The scattering length of the potential e^(−r) − e^(−3r/2) in the s wave, bounded by its Born series

In the continuum in three dimensions, H = −∇² + g v(r) (ħ = 1, mass ½), with v(r) = e^(−r) − e^(−3r/2). At zero energy and ℓ = 0 the radial function R approaches 1 − a/r. How tightly do N Born terms confine a at g = −1.4 and g = 30, and what changes with v multiplied by e^(−r)?

Bounds are rounded outwards (lower ones down, upper ones up), as is the limit on the eigenvalues x, but coefficients in formulas go to the nearest. Percentages, except shares of μ, come from the printed numbers.

Expand r R = Σ(−g)ⁿfₙ from the free solution f₀ = r. Later orders are bounded and solve −fₙ₊₁″ = v fₙ with fₙ₊₁(0) = 0. Then a = m₀g − m₁g² + m₂g³ − …, with mₙ = fₙ₊₁(∞).

v f₀ = r e^(−r) − r e^(−3r/2)
f₁ = 38/27 − (2 + r)e^(−r) + (16/27 + 4r/9)e^(−3r/2)
m₀ = 38/27 ≈ 1.407407
v f₁ = 38e^(−r)/27 − 38e^(−3r/2)/27 − (2 + r)e^(−2r) + (70/27 + 13r/9)e^(−5r/2) − (16/27 + 4r/9)e^(−3r)
f₂ = 64739/121500 − 38e^(−r)/27 + 152e^(−3r/2)/243 + (3/4 + r/4)e^(−2r) − (2024/3375 + 52r/225)e^(−5r/2) + (8/81 + 4r/81)e^(−3r)
m₁ = 64739/121500 ≈ 0.5328313
m₂ ≈ 0.2156195, m₃ ≈ 0.08795994, m₄ ≈ 0.03592470, m₅ ≈ 0.01467508, m₆ ≈ 0.005994877

These are moments of a positive measure μ on the eigenvalues x of the Birman–Schwinger kernel K = √v (−∇²)⁻¹ √v, and a = ∫ g dμ/(1 + gx). Here Tr K = 5/9 ≈ 0.55556, which exceeds each x, so 0 < x < 1/1.8. For g > −1.8, Jensen's inequality for dμ shows that (38g/27)/(1 + 64739g/171000) is below a for repulsion and above it for attraction. For x dμ it gives a ≤ 38g/27 − (64739g²/121500)/(1 + 0.404667g). For (1 − 1.8x)dμ, whose mean is (m₁ − 1.8m₂)/(m₀ − 1.8m₁) ≈ 0.322803, it gives a ≥ 1.07007g/(1 + 0.322803g) + 0.337336g/(1 + 5g/9). With m₀m₂ − m₁² ≈ 0.019555, m₀m₃ − m₁m₂ ≈ 0.0089067 and m₁m₃ − m₂² ≈ 0.00037605, the two-point Gauss rule sharpens the first formula to (38g/27 + 0.108188g²)/(1 + 0.455461g + 0.0192300g²). Decimals are shown rounded, while these formulas, the Born sums and the bounds use unrounded ones. The tables use such rules for N moments, fixing nodes at the ends of the range as needed (Radau, Lobatto), and gaps are relative to a as found by direct integration.

At g = −1.4 the sector has no bound state, since 1.4 < 1.8:
N | Born sum | lower | upper | gap
1 | −1.970 | −8.87 | −1.97 | 157%
2 | −3.015 | −6.67 | −4.19 | 56%
3 | −3.606 | −4.86 | −4.379 | 11%
4 | −3.944 | −4.443 | −4.39530 | 1.1%
5 | −4.137 | −4.3967 | −4.3956062 | 0.025%
6 | −4.248 | −4.395642 | −4.395614287 | 0.00063%
Direct integration (uncertified) gives −4.395614371, so the four-term sum misses by 10% and the Gauss rule by 0.0072%.

At g = 30 the series diverges, its radius being below m₀/m₁ ≈ 2.641:
N | Born sum | lower | upper | gap
1 | 42.22 | 2.38 | 42.3 | 888%
2 | −437.3 | 3.41 | 15.1 | 260%
3 | 5384 | 3.57 | 5.73 | 48%
4 | −65860 | 4.36 | 5.54 | 26%
5 | 807100 | 4.37 | 4.547 | 3.9%
6 | −9891000 | 4.4880 | 4.542 | 1.2%
7 | 1.212×10⁸ | 4.4885 | 4.4954 | 0.15%
Direct integration (uncertified) gives 4.4941, so the upper bound has 89% of the slack at N = 4.

With v multiplied by e^(−r):
v f₀ = r e^(−2r) − r e^(−5r/2)
f₁ = 61/500 − (1/4 + r/4)e^(−2r) + (16/125 + 4r/25)e^(−5r/2)
m₀ = 61/500 = 0.122
v f₁ = 61e^(−2r)/500 − 61e^(−5r/2)/500 − (1/4 + r/4)e^(−4r) + (189/500 + 41r/100)e^(−9r/2) − (16/125 + 4r/25)e^(−5r)
f₂ = 439021/58320000 − 61e^(−2r)/2000 + 61e^(−5r/2)/3125 + (3/128 + r/64)e^(−4r) − (2521/91125 + 41r/2025)e^(−9r/2) + (24/3125 + 4r/625)e^(−5r)
m₁ = 439021/58320000 ≈ 0.007527795
m₂ ≈ 0.0004953502, m₃ ≈ 0.00003284803
Now Tr K = 9/100 = 0.09, so 0 < x < 1/11.1. For g > −11.1, 0.0928522g/(1 + 0.0527921g) + 0.0291478g/(1 + 10g/111) ≤ a ≤ 61g/500 − 0.00752779g²/(1 + 0.0658028g). At g = −1.4 that is −0.187065 ≤ a ≤ −0.1870516, around the integrated −0.1870528381, a gap of 0.0072% instead of 11%. The Gauss rule (61g/500 + 0.00149871g²)/(1 + 0.0739878g + 0.000505039g²) gives a ≤ −0.1870528347. Numerically, the largest x is 1/15.06 instead of 1/2.448, and its share of μ 92% again.